The mixture A₃B₂ in a one-dimensional trap, with Gaussian forces

Three bosons A of mass 1 and two bosons B of mass 1 move in ℝ, each with p²/2m + ½mx² (ħ = ω = 1). A pair at distance r has V = −0.5 exp(−r²) for AA, V = 0.5 exp(−r²) for AB and V = 0.5 exp(−r²) for BB. E is the ground-state energy.

Bounds, including those on the pairs' levels, are rounded outwards (lower ones down, upper ones up). The gap and percentages come from the printed numbers.

The total mass is 3 + 2 = 5. Post's identity makes H − 1/2 a sum of pair terms ½wp² + ½kr² + V, with k = mm′/5 and w = (m + m′)²/(5mm′). Bazley's projection certifies their levels.
pair | number | k | w | √(wk) | first order | level ≥
AA | 3 | 1/5 | 4/5 | 0.4000 | 0.2000 − 0.2887 | −0.1132
AB | 6 | 1/5 | 4/5 | 0.4000 | 0.2000 + 0.2887 | 0.4562
BB | 1 | 1/5 | 4/5 | 0.4000 | 0.2000 + 0.2887 | 0.4562
So E ≥ 0.5 − 3 × 0.1132 + 6 × 0.4562 + 0.4562 = 3.3538.

The internal kinetic energy of A₃ and B₂ can be reshared, since any normalized mix of pᵢ − P/N, pⱼ − P′/N′ and two species' relative momentum is conjugate to r, with P and P′ their total momenta. A share s from N bosons of total mass M gives like pairs w = 4s/M, and n unlike pairs √w = Σ√(s(N − 1)²/Mn) + √((M + M′)²/5MM′n). A gives 0.88 (was 3/5) to AA and 0.12 (was 2/5) to AB; B gives 0.58 (was 3/5) to AB and 0.42 (was 2/5) to BB (0.18 s to optimize).
pair | w, rounded down | √(wk) | first order | level ≥
AA | 0.88 × 4/3 ≥ 1.1733 | 0.4844 | 0.2422 − 0.2703 | −0.0496
AB | [√(0.12 × 2/9) + √(0.58 × 1/12) + √(5/36)]² ≥ 0.57127 | 0.3380 | 0.1690 + 0.3049 | 0.4352
BB | 0.42 × 2 ≥ 0.84000 | 0.40988 | 0.2049 + 0.2863 | 0.4596
Now E ≥ 0.5 − 3 × 0.0496 + 6 × 0.4352 + 0.4596 = 3.4220.

From above take exp(−½Σar²), with a = 0.32 for AA, 0.12 for AB and 0.13 for BB. A pair has ⟨r²⟩ = (1/2)R and ⟨exp(−r²)⟩ = (1 + R)^(−1/2), where R is its resistance in a network of conductances a. Modes within A have stiffness 3 × 0.32 + 2 × 0.12 = 1.2 and within B have stiffness 3 × 0.12 + 2 × 0.13 = 0.62. Energies are rounded up.
pair | R | (1/4)a(1/m + 1/m′) | (1/4)kR | ⟨V⟩ | all such pairs
AA | 2/1.2 ≈ 1.6667 | 0.16000 | 0.08334 | −0.30618 | −0.18852
AB | (2/3)/1.2 + (1/2)/0.62 + 1/0.7200 ≈ 2.751 | 0.06000 | 0.13755 | 0.25817 | 2.73432
BB | 2/0.62 ≈ 3.226 | 0.06500 | 0.16130 | 0.24323 | 0.46953
With the centre of mass, E ≤ 3.5154.

So 3.4220 ≤ E ≤ 3.5154. The gap 0.0934 is 3.4% of the trial state's Σ|⟨V⟩| = 2.71, and resharing closed 42% of Post's. Gaussians of the unrounded widths overshoot the reshared levels by totals of 0.0083 for AA, 0.0746 for AB and 0.0100 for BB, leaving 0.0005 for the trial state's extra kinetic energy and rounding. Repulsion wins, as E is above the free 2.5.

Changing only AB gives:
V for AB | A's share to AB | Post | reshared | upper
−0.5 exp(−r²) | 0.39 | −0.063 | −0.026 | 0.027
0.25 exp(−r²) | 0.16 | 2.636 | 2.688 | 2.721
exp(−r²) | 0.2 | 4.441 | 4.482 | 4.947